Spectral gap of a quantum graph with eight vertices and 13 wires

The wires are AC, AD, BD, BE, DE, EG, FG, FH of length 1; AB, AG, BC, CD, DF of length 3. The Hamiltonian is −d²/dx², with ψ continuous and outgoing slopes that add up to zero at each vertex, so λ₁ = 0. Bound the gap λ₂. Does an extra wire raise it or lower it?

Bounds are rounded outwards (lower ones down, upper ones up). Percentages and ratios come from the printed bounds.

Cutting FH disconnects the graph, so rearrangement compares it only with an interval of the same length 23 (Nicaise): λ₂ ≥ π²/529 ≥ 0.0186.

From above, take ψ linear on each wire, with A = −3, B = −2, C = −5, D = −1, E = 1, F = 9, G = 5, H = 11.

wire | ℓ | ∫ψ′² | ∫ψ | ∫ψ²
AB | 3 | 1/3 | −15/2 | 19
AC | 1 | 4 | −4 | 49/3
AD | 1 | 4 | −2 | 13/3
AG | 3 | 64/3 | 3 | 19
BC | 3 | 3 | −21/2 | 39
BD | 1 | 1 | −3/2 | 7/3
BE | 1 | 9 | −1/2 | 1
CD | 3 | 16/3 | −9 | 31
DE | 1 | 4 | 0 | 1/3
DF | 3 | 100/3 | 12 | 73
EG | 1 | 16 | 3 | 31/3
FG | 1 | 16 | 7 | 151/3
FH | 1 | 4 | 10 | 301/3
all | 23 | 364/3 | 0 | 1099/3

Its mean is zero, so λ₂ ≤ (364/3)/(1099/3) = 52/157 ≤ 0.3313.

On all such functions, ∫ψ′² − 0.3∫ψ² has the diagonal (1.867, 1.867, 0.9667, 2.767, 2.7, 1.833, 1.833, 0.9) and the off-diagonals −1.05 for ℓ = 1 and −0.4833 for ℓ = 3. Of its pivots 1.87, 1.74, 0.049, −54.7, 3.26, 1.83, 1.33, 0.088, one is negative, so these functions' gap exceeds 0.3. The rest of a general ψ vanishes at the vertices, adds its energy without a cross term, and costs at least π²/9. By Cauchy–Schwarz, 1/λ₂ ≤ 1/0.3 + 9/π², so λ₂ ≥ 0.2355. Dividing the wires into equal elements, the same two arguments give:

length | nodes | lower | upper | width/upper | time
1 | 18 | 0.2900 | 0.2989 | 3.0% | 2 ms
1/2 | 41 | 0.2913 | 0.2935 | 0.75% | 3 ms
1/4 | 87 | 0.29162 | 0.29217 | 0.19% | 6 ms
1/8 | 179 | 0.29169 | 0.29183 | 0.048% | 20 ms

On a wire of length ℓ, a solution of energy k² is fixed by its end values, which allows an exact count. The number of levels below k² is Σ⌊kℓ/π⌋ plus the number of negative Gaussian pivots of the vertex matrix with diagonal Σ cot kℓ and off-diagonals −1/sin kℓ.

Here every kℓ is below π, so only the pivots count.

k | pivots, A to H | count
0.5401 | 3.24, 2.93, −0.477, 28.1, 5.43, 3.25, 2.15, 7.8×10⁻⁵ | 1
0.54011 | 3.24, 2.93, −0.478, 28.1, 5.43, 3.25, 2.15, −6.0×10⁻⁶ | 2

The count alone gives 0.291708 ≤ λ₂ ≤ 0.291719, and its lower bound is 16 times the first one.

An extra wire adds both a connection and some length. The same count is repeated for four of the 28 pairs of vertices, starting where the trial ψ differs most.

added | ℓ | trial ψ at its vertices | new λ₂ ≥ | new λ₂ ≤ | change of midpoint
CH | 1 | −5, 11 | 0.48618 | 0.48619 | +67%
CH | 3 | −5, 11 | 0.35582 | 0.35583 | +22%
CH | 8 | −5, 11 | 0.12930 | 0.12931 | −56%
DF | 1 | −1, 9 | 0.38640 | 0.38641 | +32%
DF | 3 | −1, 9 | 0.29476 | 0.29477 | +1.0%
DF | 8 | −1, 9 | 0.14629 | 0.14630 | −50%
AE | 1 | −3, 1 | 0.30288 | 0.30289 | +3.8%
AE | 3 | −3, 1 | 0.29474 | 0.29475 | +1.0%
AE | 8 | −3, 1 | 0.16974 | 0.16975 | −42%
DE | 1 | −1, 1 | 0.29482 | 0.29483 | +1.1%
DE | 3 | −1, 1 | 0.29284 | 0.29285 | +0.39%
DE | 8 | −1, 1 | 0.16528 | 0.16529 | −43%

Among these, the largest rise is 67%, for CH of length 1, and the largest fall is 56%, for CH of length 8.